A one-dimensional cluster A₂BC with contact forces

The real line holds two bosons A of mass 2, one particle B of mass 3 and one particle C of mass 2. H = Σpᵢ²/2mᵢ + Σgᵢⱼδ(xᵢ − xⱼ) over six pairs (ħ = 1), where g(AA) = 1, g(AB) = −2, g(AC) = −3 and g(BC) = −1. Is A₂BC stable, and where is the bottom E of its spectrum?

Decimal bounds, including those on the margin of stability, are rounded outwards (lower ones down, upper ones up). Percentages come from the printed bounds.

A pair of reduced mass μ has the cusp exp(−κ|x|), with κ = −μg: κ(AA) = −1 × 1 = −1, κ(AB) = 2 × 6/5 = 12/5, κ(AC) = 3 × 1 = 3 and κ(BC) = 1 × 6/5 = 6/5. So AB is bound at −½ × 12/5 × 2 = −12/5, AC is bound at −½ × 3 × 3 = −9/2 and BC is bound at −½ × 6/5 × 1 = −3/5.

Hall–Post: the internal kinetic energy is the sum of the pairs' relative ones with weights (mᵢ + mⱼ)/9, and each weight divides that pair's energy. Dropping the AA repulsion leaves E ≥ −2 × (12/5)/(5/9) − 2 × (9/2)/(4/9) − (3/5)/(5/9) = −2997/100 = −29.9700.

Barta: E is at least the least Hψ/ψ of any positive ψ. The product ψ of the six cusps cancels every δ, and decays in each gap at the rate a = Σκ of the pairs spanning it. With vᵢ = −∂ᵢ ln ψ/mᵢ, the six orderings up to reflection have
ordering | a | v | Hψ/ψ = −Σ½mv² | probability
AABC | 22/5, 54/5, 36/5 | −11/5, −16/5, 6/5, 18/5 | −121/25 − 256/25 − 54/25 − 324/25 = −151/5 | 0.0908
AACB | 22/5, 54/5, 6 | −11/5, −16/5, 12/5, 2 | −121/25 − 256/25 − 144/25 − 6 = −671/25 | 0.1090
ABAC | 22/5, 28/5, 36/5 | −11/5, −2/5, −4/5, 18/5 | −121/25 − 6/25 − 16/25 − 324/25 = −467/25 | 0.1751
ABCA | 22/5, 28/5, 22/5 | −11/5, −2/5, 3/5, 11/5 | −121/25 − 6/25 − 9/25 − 121/25 = −257/25 | 0.2866
ACAB | 22/5, 28/5, 6 | −11/5, −3/5, −1/5, 2 | −121/25 − 9/25 − 1/25 − 6 = −281/25 | 0.2101
BAAC | 6, 28/5, 36/5 | −2, 1/5, −4/5, 18/5 | −6 − 1/25 − 16/25 − 324/25 = −491/25 | 0.1284
The least value, in AABC, proves E ≥ −151/5 = −30.2000. The probabilities go as 1/Πa, and averaging with their unrounded values gives E ≤ −8887/530 ≤ −16.7679.

The v need not be a gradient. Squaring ∂ᵢ + mᵢvᵢ proves E ≥ −max Σ½mv² whenever the separation speeds of two neighbours, before and after their exchange, add up to at least −2g: −2 for AA, 4 for AB, 6 for AC and 2 for BC. The optimum rounds to this, with v reversed and negated in mirror images.
ordering | v | Σ½mv²
AABC | −1.55, −2.55, 0.88, 2.78 | 17.795
AACB | −1.69, −2.69, 1.69, 1.79 | 17.75445
ABAC | −2.38, −0.64, −0.07, 3.39 | 17.7758
ABCA | −2.81, −0.49, 0.51, 3.05 | 17.81885
ACAB | −2.95, −1.04, 0.58, 2.26 | 17.7819
BAAC | −1.97, 0.29, −0.71, 3.38 | 17.83395
In ABCA, for instance, AB has 2.32 + 1.68 = 4 with BACA, BC has 1 + 1 = 2 with ACBA and CA has 2.54 + 3.46 = 6 with ABAC. Hence E ≥ −17.83395.

For an upper bound, let the rate in a gap depend freely on the two groups that it separates: a = 5 for A–ABC, 6.1 for B–A₂C, 6.8 for C–A₂B, 9.9 for A₂–BC and 6.4 for AB–AC.
ordering | probability | v | Σ½mv² | contacts Σga
AABC | 0.1142 | −2.5, −2.45, 31/30, 3.4 | 25.41 | 5 − 19.8 − 6.8 = −21.6
AACB | 0.1273 | −2.5, −2.45, 1.9, 61/30 | 22.06 | 5 − 29.7 − 6.1 = −30.8
ABAC | 0.1766 | −2.5, −7/15, −0.2, 3.4 | 18.18 | −10 − 12.8 − 20.4 = −43.2
ABCA | 0.2402 | −2.5, −7/15, 0.7, 2.5 | 13.32 | −10 − 6.4 − 15 = −31.4
ACAB | 0.1969 | −2.5, −0.7, 0.15, 61/30 | 12.96 | −15 − 19.2 − 12.2 = −46.4
BAAC | 0.1448 | −61/30, −0.15, −0.2, 3.4 | 17.82 | −12.2 + 6.4 − 20.4 = −26.2
The unrounded entries give E ≤ −17.2364, and sums of 3, 8 and 24 such functions, with identical particles told apart and then symmetrized, give −17.2846, −17.4191 and −17.4456 (1.4 s).

Against E ≤ −17.4456, relative gaps are 72% for Hall–Post, 73% for Barta and 2.0% for the unrounded v, whose bound is −17.7937 (20 ms). Dropping the AA repulsion lowers that to −19.875. Uncertified, the optimum's multipliers (and the trial state) give probability 0.203 (0.222) to ABCA, 0.168 (0.191) to ACAB and 0.182 (0.185) to ABAC, the trial state's three likeliest orderings, while ⟨δ⟩ is 1.76 (2.00) for AA, 3.22 (3.22) for AB, 3.56 (3.48) for AC and 3.08 (3.09) for BC.

The same bound on the fragments gives thresholds of at least −9.4048 for A + ABC, at least −8.4243 for B + A₂C, −69/10 for AB + AC, at least −4.1412 for C + A₂B and −3/5 for A₂ + BC. So A₂BC is stable, by at least 8.0408, or about 46% of |E|.